Can H₈⁷⁺ as a piece of the diamond lattice hold together at any size?

Nuclei 1–8, each of charge 1, are fixed at (0,0,2), (0,2,4), (1,1,3), (2,2,2), (3,1,1), (3,3,3), (4,2,0) and (4,4,2), in units of a/√3. An electron in ℝ³, at distances r₁, …, r₈ from them, has H = −½Δ − 1/r₁ − … − 1/r₈ in atomic units. Does its ground energy E(a), plus the nuclear repulsion, ever fall below hydrogen's −0.5? If the charges are multiplied by t, below which t* does some size fall under the scaled atom's −0.5t²?

Bounds are rounded outwards (lower ones down, upper ones up), with coefficients of −1/a² rounded up and sizes after "up to" rounded down. The gap comes from the printed bounds.

The point group Cs makes the sites within {1,2}, {5,6} and {7,8} equivalent. The repulsion is u/a with u = 7/1 + 9/1.63 + 4/1.91 + 4/2.52 + 2/2.83 + 2/3.27, which with exact distances is between 17.5 and 17.6. So H₈⁷⁺ can be bound only where B = a(−0.5 − E) exceeds u.

Large a. For any vector field F, ‖∇ψ + Fψ‖² ≥ 0 shows that E is above the least value of W = potential + ½div F − ½F². Take F radial, of size Z(1 − r²/(0.5a)²), within 0.5a of each nucleus Z, and zero elsewhere. There the other charges Z′, at distances xa, attract by at most Φ/a + Gr/a², with Φ = Σ Z′/x and G = Σ Z′/(x(x − 0.5)). So W ≥ −Z²/2 − Φ/a − Gr/a² + (Z²r²/2 − 2Zr)/(0.5a)². Minimizing over r leaves −Z²/2 − Φ/a − (2 + 0.25G/Z)²/(0.5a²). Outside, W is harmonic, and it jumps up on leaving a sphere, so it is no lower. With exact distances and Φ and G rounded up, E is above the least of these:
site 1: Φ = 1/1 + 2/1.63 + 1/1.91 + 1/2.52 + 1/2.83 + 1/3.27 ≈ 3.81 and G = 1/(1×0.5) + 2/(1.63×1.13) + 1/(1.91×1.41) + 1/(2.52×2.02) + 1/(2.83×2.33) + 1/(3.27×2.77) ≈ 3.91, giving −0.5 − 3.81/a − 17.8/a²;
site 3: Φ = 3/1 + 2/1.63 + 2/2.52 ≈ 5.02 and G = 3/(1×0.5) + 2/(1.63×1.13) + 2/(2.52×2.02) ≈ 7.48, giving −0.5 − 5.02/a − 30/a²;
site 4: Φ = 3/1 + 4/1.63 ≈ 5.45 and G = 3/(1×0.5) + 4/(1.63×1.13) ≈ 8.17, giving −0.5 − 5.45/a − 32.7/a²;
site 5: Φ = 2/1 + 2/1.63 + 2/1.91 + 1/2.52 ≈ 4.67 and G = 2/(1×0.5) + 2/(1.63×1.13) + 2/(1.91×1.41) + 1/(2.52×2.02) ≈ 6.02, giving −0.5 − 4.67/a − 24.6/a²;
site 7: Φ = 1/1 + 2/1.63 + 1/1.91 + 1/2.52 + 1/2.83 + 1/3.27 ≈ 3.81 and G = 1/(1×0.5) + 2/(1.63×1.13) + 1/(1.91×1.41) + 1/(2.52×2.02) + 1/(2.83×2.33) + 1/(3.27×2.77) ≈ 3.91, giving −0.5 − 3.81/a − 17.8/a².

Small a. E rises with a (Lieb–Simon) from the united atom's −32, so B ≤ u up to a = 17.5/31.5 ≥ 0.55. Birman–Schwinger floors carry that on. They keep 2 shells of Sturmians a site, and overstate the attraction by giving all later shells the next one's strength, 1/3:
E(0.55) ≥ −9.28 covers a ≤ 17.5/8.78, so up to 1.9.
E(1.9) ≥ −5.63 covers a ≤ 17.5/5.13, so up to 3.4.
From 3.4 on, the large-a formula gives B ≤ 15.1 ≤ 17.5. So no size of this H₈⁷⁺ is bound. With 1 shell the steps only get to 1.8. It takes 2 steps with 2 shells (40 ms) and 2 steps with 3 shells (50 ms).

Charges times t, at size a/t, have t² times the energy and t³ times the repulsion, so t* = sup B/u. (Below it the cluster beats one atom and bare nuclei, though it may still break up in other ways.) The floors below use 8 shells, or where starred Neumann bracketing with a sphere around each nucleus. Between rows E rises, and a²E lies above its chord, being a minimum of functions linear in a. That gives a ceiling on B throughout the stretch from the row before. The last column, from Gaussians, is uncertified.
a | E ≥ | B ≤ | B ≤, throughout | B ≈
0.5 | −9.449 | 4.48 | 4.73 | 4.47
1 | −5.682 | 5.19 | 5.19 | 5.18
1.5 | −4.135 | 5.46 | 5.46 | 5.44
2 | −3.288 | 5.58 | 5.58 | 5.55
2.5 | −2.755 | 5.64 | 5.64 | 5.58
3 | −2.394 | 5.69 | 5.69 | 5.58
4 | −1.960 | 5.84 | 5.85 | 5.54
5 | −1.750 | 6.25 | 6.25 | 5.50
6 | −1.656 | 6.94 | 6.94 | 5.47
8 | −1.591 | 8.73 | 8.73 | 5.45
10 | −1.339* | 8.39 | 8.73 | 5.45
Beyond 10, the large-a formula gives B ≤ 8.72. At a = 2 a Sturmian trial function has E ≤ −3.245, so B reaches 5.49. The ceiling 8.73 comes from 8 ≤ a ≤ 10, where B is really about 5.45, so most of the slack there is in the floors. So 5.49/17.6 ≤ t* ≤ 8.73/17.5, or t* is in [0.311, 0.499], a gap of 60% of the lower end.